Energy bounds for the spin-1 XX chain with random bonds

An infinite chain has spins Sₙ of length 1 (ħ = 1). A bond of type A adds 0.5 (SˣₙSˣₙ₊₁ + SʸₙSʸₙ₊₁) to H, and one of type B adds SˣₙSˣₙ₊₁ + SʸₙSʸₙ₊₁. Each bond is independently A with probability 1/4. Bound the ground-state energy per site, e.

Bounds are rounded outwards (lower ones down, upper ones up). Gaps and percentages come from the printed numbers.

Share each term equally among the windows of three spins that hold it. H is the sum of the windows' operators, so e is at least the mean of their lowest levels.

bonds | frequency | operator | lowest level
AA | 1/16 | 0.25 (Sˣ₁Sˣ₂ + Sʸ₁Sʸ₂) + 0.25 (Sˣ₂Sˣ₃ + Sʸ₂Sʸ₃) | −√6/4 ≈ −0.6124
AB | 3/16 | 0.25 (Sˣ₁Sˣ₂ + Sʸ₁Sʸ₂) + 0.5 (Sˣ₂Sˣ₃ + Sʸ₂Sʸ₃) | −0.9248
BA | 3/16 | 0.5 (Sˣ₁Sˣ₂ + Sʸ₁Sʸ₂) + 0.25 (Sˣ₂Sˣ₃ + Sʸ₂Sʸ₃) | −0.9248
BB | 9/16 | 0.5 (Sˣ₁Sˣ₂ + Sʸ₁Sʸ₂) + 0.5 (Sˣ₂Sˣ₃ + Sʸ₂Sʸ₃) | −√6/2 ≈ −1.2247

So e ≥ −1.0740.

On four spins equal shares give −1.0465. Shares may depend on the word, if they still add up along the chain. These optimized and rounded ones do better:

bonds | frequency | operator | lowest level
AAA | 1/64 | 0.1 (Sˣ₁Sˣ₂ + Sʸ₁Sʸ₂) + 0.3 (Sˣ₂Sˣ₃ + Sʸ₂Sʸ₃) + 0.1 (Sˣ₃Sˣ₄ + Sʸ₃Sʸ₄) | −0.5910
AAB | 3/64 | 0.1 (Sˣ₁Sˣ₂ + Sʸ₁Sʸ₂) + 0.2 (Sˣ₂Sˣ₃ + Sʸ₂Sʸ₃) + 0.1 (Sˣ₃Sˣ₄ + Sʸ₃Sʸ₄) | −0.4706
ABA | 3/64 | 0.2 (Sˣ₁Sˣ₂ + Sʸ₁Sʸ₂) + 0.8 (Sˣ₂Sˣ₃ + Sʸ₂Sʸ₃) + 0.2 (Sˣ₃Sˣ₄ + Sʸ₃Sʸ₄) | −1.4308
ABB | 9/64 | 0.2 (Sˣ₁Sˣ₂ + Sʸ₁Sʸ₂) + 0.65 (Sˣ₂Sˣ₃ + Sʸ₂Sʸ₃) + 0.25 (Sˣ₃Sˣ₄ + Sʸ₃Sʸ₄) | −1.2993
BAA | 3/64 | 0.1 (Sˣ₁Sˣ₂ + Sʸ₁Sʸ₂) + 0.2 (Sˣ₂Sˣ₃ + Sʸ₂Sʸ₃) + 0.1 (Sˣ₃Sˣ₄ + Sʸ₃Sʸ₄) | −0.4706
BAB | 9/64 | 0.1 (Sˣ₁Sˣ₂ + Sʸ₁Sʸ₂) + 0.1 (Sˣ₂Sˣ₃ + Sʸ₂Sʸ₃) + 0.1 (Sˣ₃Sˣ₄ + Sʸ₃Sʸ₄) | −0.3575
BBA | 9/64 | 0.25 (Sˣ₁Sˣ₂ + Sʸ₁Sʸ₂) + 0.65 (Sˣ₂Sˣ₃ + Sʸ₂Sʸ₃) + 0.2 (Sˣ₃Sˣ₄ + Sʸ₃Sʸ₄) | −1.2993
BBB | 27/64 | 0.25 (Sˣ₁Sˣ₂ + Sʸ₁Sʸ₂) + 0.5 (Sˣ₂Sˣ₃ + Sʸ₂Sʸ₃) + 0.25 (Sˣ₃Sˣ₄ + Sʸ₃Sʸ₄) | −1.1764

So e ≥ −1.0325.

From above, cut the chain into blocks in symmetrized ground states, so that cut bonds average to zero. For example, open blocks have ground energies −0.707 for A, −1.414 for B, −1.787 for AAA, −2.428 for AAB, −2.353 for ABA, −2.956 for ABB, −3.086 for BAB and −3.575 for BBB. Cuts chosen from left to right, each after seeing the bonds of the longest allowed block and the next bond, give e ≤ −0.626 for blocks of up to 2 spins, −0.812 for 4, −0.876 for 6 and −0.908 for 8.

In the optimized lower bounds below, each window may pass to the next any operator on their common spins, which can beat the shares printed above. A gap is the distance to −0.908, as a fraction of |e| ≈ 0.908.

spins | words | equal shares | gap | optimized | gap | time
3 | 4 | −1.0740 | 18% | −1.065 | 17% | 0.3 s
4 | 8 | −1.0465 | 15% | −1.029 | 13% | 2 s

Hence −1.029 ≤ e ≤ −0.908. The lower bound comes from the optimized windows of four spins in this table, by a separate certificate that is not printed. As an uncertified estimate, a matrix-product state on a typical sample of 1500 bonds has −0.980 per site, which suggests that roughly 60% of this gap is the upper bound's.